A Schur complement for two bosons and an impurity on a square

The bonds ⟨ij⟩ are 1–2, 1–4, 2–3, 3–4. Two bosons hop with amplitude −t and an impurity with −t′. Two bosons on one site have energy U, and each boson on the impurity's site adds V. Enclose the lowest eigenvalue E₀ for
  (a) t = 1; t′ = 3; U = 6; V = −2
  (b) t = 1; t′ = 4; U = −4; V = −2
  (c) t = 2; t′ = 3; U = 12; V = −2

Bounds, including intermediate ones, are rounded outwards (lower ones down, upper ones up). Percentages come from the rounded numbers as printed.

(a) Let ψ depend on the particles' sites, in the order named. No off-diagonal element is positive, so by Perron–Frobenius some ground state is nonnegative and has every symmetry. Up to the site permutations (1 2 3 4) and (1 3), and exchanging the bosons, the amplitudes (with their weights) are ψ₁ on [1,1,1] (4), ψ₂ on [1,1,2] (8), ψ₃ on [1,1,3] (4), ψ₄ on [1,2,1] (16), ψ₅ on [1,2,3] (16), ψ₆ on [1,3,1] (8), ψ₇ on [1,3,2] (8). The weight w counts the configurations that share an amplitude. H is symmetric for the squared norm Σ wψ², and ⟨H⟩ = Σ wψ(Hψ)/Σ wψ². On the amplitudes, H acts as
  (Hψ)₁ = 2ψ₁ − 6ψ₂ − 4ψ₄
  (Hψ)₂ = −3ψ₁ + 6ψ₂ − 3ψ₃ − 2ψ₄ − 2ψ₅
  (Hψ)₃ = −6ψ₂ + 6ψ₃ − 4ψ₅
  (Hψ)₄ = −ψ₁ − ψ₂ − 5ψ₄ − 3ψ₅ − ψ₆ − ψ₇
  (Hψ)₅ = −ψ₂ − ψ₃ − 3ψ₄ − 3ψ₅ − ψ₆ − ψ₇
  (Hψ)₆ = −2ψ₄ − 2ψ₅ − 2ψ₆ − 6ψ₇
  (Hψ)₇ = −2ψ₄ − 2ψ₅ − 6ψ₆

Single out ψ₄, which has the lowest diagonal entry. Call its index a, and write Hₐₖ for the coefficient of ψₖ in (Hψ)ₐ. The block Q of the other amplitudes has no positive off-diagonal element. So for any positive vector u, it exceeds the diagonal matrix of the ratios dₖ = (Qu)ₖ/uₖ by a sum of squares. Eliminating those amplitudes then proves H ≥ E, if E is below every dₖ and Σₖ HₐₖHₖₐ/(dₖ − E) ≤ Hₐₐ − E. With u = (1, …, 1) the ratios are −4, −2, −4, −7, −10, −8, and E = −11 passes:
  4/(−4 + 11) + 2/(−2 + 11) + 9/(−7 + 11) + 2/(−10 + 11) + 2/(−8 + 11) ≤ 5.7104 ≤ −5 + 11 = 6.

With u = (6, 4, 4, 8, 12, 11) the ratios are −2, −11/2, −8, −55/8, −53/6, −8, and E = −10.45 passes:
  4/(−2 + 10.45) + 2/(−11/2 + 10.45) + 9/(−55/8 + 10.45) + 2/(−53/6 + 10.45) + 2/(−8 + 10.45) ≤ 5.4484 ≤ −5 + 10.45 = 5.45.

For an upper bound, ψ = (4, 3, 3, 8, 6, 9, 8) has Hψ = (−42, −31, −24, −82, −65, −94, −82) and ⟨H⟩ = (−672 − 744 − 288 − 10496 − 6240 − 6768 − 5248)/(64 + 72 + 36 + 1024 + 576 + 648 + 512) = −7614/733 ≤ −10.3874. Second-order perturbation theory, Hₐₐ − Σₖ HₐₖHₖₐ/(Hₖₖ − Hₐₐ), gives −5 − 4/7 − 2/11 − 9/2 − 2/3 − 2/5 ≈ −11.320, provably too low.

Hence −10.45 ≤ E₀ ≤ −10.3874, a gap of 0.75% of the trial energy's depth below the best unsymmetrized configuration (at −2). Numerically (uncertified) E₀ ≈ −10.3959, so the lower bound has 86% of the slack.

(b) Now
  (Hψ)₁ = −8ψ₁ − 8ψ₂ − 4ψ₄
  (Hψ)₂ = −4ψ₁ − 4ψ₂ − 4ψ₃ − 2ψ₄ − 2ψ₅
  (Hψ)₃ = −8ψ₂ − 4ψ₃ − 4ψ₅
  (Hψ)₄ = −ψ₁ − ψ₂ − 6ψ₄ − 4ψ₅ − ψ₆ − ψ₇
  (Hψ)₅ = −ψ₂ − ψ₃ − 4ψ₄ − 4ψ₅ − ψ₆ − ψ₇
  (Hψ)₆ = −2ψ₄ − 2ψ₅ − 2ψ₆ − 8ψ₇
  (Hψ)₇ = −2ψ₄ − 2ψ₅ − 8ψ₆

Single out ψ₁. With u = (28, 25, 15, 12, 10, 9) the ratios are −19/2, −372/25, −37/3, −15, −73/5, −134/9, and E = −15.13 passes:
  32/(−19/2 + 15.13) + 4/(−37/3 + 15.13) ≤ 7.1142 ≤ −8 + 15.13 = 7.13.

For an upper bound, ψ = (13, 9, 8, 5, 4, 3, 3) has Hψ = (−196, −138, −120, −74, −59, −48, −42) and ⟨H⟩ = (−10192 − 9936 − 3840 − 5920 − 3776 − 1152 − 1008)/(676 + 648 + 256 + 400 + 256 + 72 + 72) = −8956/595 ≤ −15.0521. Second-order perturbation theory gives −8 − 8 − 2 = −18, provably too low.

Hence −15.13 ≤ E₀ ≤ −15.0521, a gap of 1.1% of the trial energy's depth below the best unsymmetrized configuration (at −8). Numerically E₀ ≈ −15.0603, so the lower bound has 89% of the slack.

(c) Now
  (Hψ)₁ = 8ψ₁ − 6ψ₂ − 8ψ₄
  (Hψ)₂ = −3ψ₁ + 12ψ₂ − 3ψ₃ − 4ψ₄ − 4ψ₅
  (Hψ)₃ = −6ψ₂ + 12ψ₃ − 8ψ₅
  (Hψ)₄ = −2ψ₁ − 2ψ₂ − 5ψ₄ − 3ψ₅ − 2ψ₆ − 2ψ₇
  (Hψ)₅ = −2ψ₂ − 2ψ₃ − 3ψ₄ − 3ψ₅ − 2ψ₆ − 2ψ₇
  (Hψ)₆ = −4ψ₄ − 4ψ₅ − 2ψ₆ − 6ψ₇
  (Hψ)₇ = −4ψ₄ − 4ψ₅ − 6ψ₆

Single out ψ₄. With u = (1, …, 1) the ratios are 2, 2, −2, −11, −12, −10, and E = −14.37 passes:
  16/(2 + 14.37) + 8/(2 + 14.37) + 9/(−11 + 14.37) + 8/(−12 + 14.37) + 8/(−10 + 14.37) ≤ 9.3430 ≤ −5 + 14.37 = 9.37.

With u = (5, 4, 4, 8, 11, 10) the ratios are 16/5, −11/4, −10, −41/4, −114/11, −49/5, and E = −13.72 passes:
  16/(16/5 + 13.72) + 8/(−11/4 + 13.72) + 9/(−41/4 + 13.72) + 8/(−114/11 + 13.72) + 8/(−49/5 + 13.72) ≤ 8.6929 ≤ −5 + 13.72 = 8.72.

For an upper bound, ψ = (4, 3, 3, 8, 7, 10, 9) has Hψ = (−50, −45, −38, −113, −95, −134, −120) and ⟨H⟩ = (−800 − 1080 − 456 − 14464 − 10640 − 10720 − 8640)/(64 + 72 + 36 + 1024 + 784 + 800 + 648) ≤ −13.6522. Second-order perturbation theory gives −5 − 16/13 − 8/17 − 9/2 − 8/3 − 8/5 ≈ −15.468, provably too low.

Hence −13.72 ≤ E₀ ≤ −13.6522, a gap of 0.58% of the trial energy's depth below the best unsymmetrized configuration (at −2). Numerically E₀ ≈ −13.6636, so the lower bound has 83% of the slack.